Delsarte–Yudin and Cohn–Woo three-point bounds for 52 particles on the sphere S⁹ with the softened repulsion 1/(r² + 1.5)²

N = 52 classical particles lie on the unit sphere in ℝ¹⁰, and r is the chord between two. The energy E sums 1/(r² + 1.5)² over all 1326 pairs, and E₀ is its minimum.

Bounds are rounded outwards (lower ones down, upper ones up). The percentages that pairs and triples leave or close come from the printed bounds.

With t = x·y = 1 − r²/2, a pair has f(t) = 1/(3.5 − 2t)². The zonal polynomials of S⁹ are P₁ = t, P₂ = (10t² − 1)/9, P₃ = (4t³ − t)/3, P₄ = (56t⁴ − 24t² + 1)/33, … By the addition theorem, each structure factor S_k = 1 + (1/26) Σ_pairs P_k(t) is a sum of squares. For h = Σ c_k P_k,
E = 1352 c₀ − 26 h(1) + Σ_pairs (f − h) + 26 Σ_(k≥1) c_k S_k,
so E₀ ≥ 1352 c₀ − 26 h(1) if h ≤ f and c₁, c₂, … ≥ 0.

Where should h touch f? The uniform moments are ⟨t^j⟩ = 0, 1/10, 0, 1/40, … If S₁ to S_m vanished, a particle's 51 partners would have Σ t^j = 52⟨t^j⟩ − 1 = −1, 21/5, −1, 3/10, … up to j = m. Rule m, the Gauss or Radau quadrature for these sums, puts w partners at each root t of a polynomial. As f's derivatives are nonnegative, its Hermite interpolant there is an h ≤ f. Each has c_k ≥ 0, and proves E₀ ≥ 26 Σ w f. The last column is the rule's own 1 + Σ w P_(m+1)(t), which no real configuration can make negative. All entries are calculated from the unrounded t and w.
m | polynomial | t (w) | f(t) | lower bound | S_(m+1)
1 | 51t + 1 | −0.020 (51) | 0.07983 | 105.85 | −4.6
2 | (t + 1)(125t − 8) | −1 (4.01), 0.064 (46.99) | 0.03306, 0.08795 | 110.89 | −4.0
3 | 205t² + 45t − 16 | −0.410 (17.84), 0.190 (33.16) | 0.05359, 0.1028 | 113.4684 | 0.42
At m = 4 the rule needs w = −0.57 at t = −1. Rule 3 has S₅ = 1.8, S₆ = 1.3, S₇ = 0.55, S₈ = 0.90, S₉ = 1.2, and nothing negative up to k = 16, so by duality those degrees add nothing.

For an explicit h of degree 3, round the nodes to −0.4, −0.4, 0.2, 0.2 (doubled where h is tangent). Calculated unrounded and shown to 7 decimals, f's divided differences are
order 0: 0.0540833, 0.0540833, 0.1040583, 0.1040583
order 1: 0.05031, 0.0832916, 0.1342687
order 2: 0.0549693, 0.0849618
order 3: 0.0499875
h = 0.0540833 + 0.05031(t + 0.4) + 0.0549693(t + 0.4)² + 0.0499875(t + 0.4)²(t − 0.2)
= 0.0814028 + 0.0942855t + 0.0849618t² + 0.0499875t³
= 0.089899 + 0.1067824 P₁ + 0.0764656 P₂ + 0.0374906 P₃.
Here f − h = (t + 0.4)²(t − 0.2)² f⁽⁴⁾(ξ)/24 ≥ 0, h(1) = 0.3106376 and E₀ ≥ 113.466.

Could real particles follow rule 3? Call its shells A, B. The polynomials ℓ_a = Σ ℓ_ak P_k that are 1 on shell a and 0 on the others are 0.3172 − 1.6658 P₁, 0.6828 + 1.6658 P₁. Sums of their products would be uniform averages, so a pair in shell c, at t, would carry 52 Σ ℓ_ak ℓ_bk P_k(t)/n_k − ℓ_a(1)δ_bc − ℓ_b(1)δ_ac triangles with the other sides a and b, where n_k = 1, 10 counts harmonics. The table uses the unrounded t and ℓ.
ab on c | Gram determinant | count
AA on A | 0.358 | 2.014
AB on A | 0.692 | 14.828
BB on A | 0.73 | 18.331
AA on B | 0.692 | 7.978
AB on B | 0.73 | 9.863
BB on B | 0.905 | 22.295
The counts aren't all integers. About one particle, each of its B partners would see others at azimuthal cosines −0.463 (×9.863), 0.16 (×22.295), so (from the unrounded values) their structure factors on S⁸ would start 0, 0, 0.15, 0.83, 1.75, 1.04.

For three distinct particles x, y, z let u = x·y, v = x·z, p = y·z − uv and q = (1 − u²)(1 − v²). The zonal polynomials of the azimuths about x become Q₀ = 1, Q₁ = p, Q₂ = (9p² − q)/8, Q₃ = (11p³ − 3pq)/8, Q₄ = (143p⁴ − 66p²q + 3q²)/80, Q₅ = (39p⁵ − 26p³q + 3pq²)/16, … Averaged over triples, M_k[i, j] = 50⟨u^i v^j Q_k⟩ + ⟨u^(i+j) (1 − u²)^k⟩ is positive semidefinite, by the same addition theorem, and the Gram determinant requires q ≥ p². A semidefinite program adds this up to total degree D, and interval arithmetic verifies its bound.
D | moments | nearest shells t (w) with w > 0.06, uncertified | lower bound | seconds
6 | 22 | −0.41 (17.8), 0.19 (33.2) | no gain | 0.1
8 | 40 | −0.41 (17.8), 0.19 (33.2) | no gain | 0.4
10 | 66 | −0.41 (17.8), 0.19 (33.2) | no gain | 0.7
12 | 101 | −0.41 (17.8), 0.19 (33.2) | no gain | 1.8

The best of 1000 numerical descents has, numerically, 28 kinds of site, with t from −0.608 to 0.330. Its verified energy gives 113.4684 ≤ E₀ ≤ 113.5648. Random positions average 120.581, so the correlation energy (the amount that the upper bound saves) is 7.016. Pairs alone leave 1.4% of the correlation energy. Triples close 0% of that at D = 6, 0% at D = 8, 0% at D = 10 and 0% at D = 12, leaving 1.4%.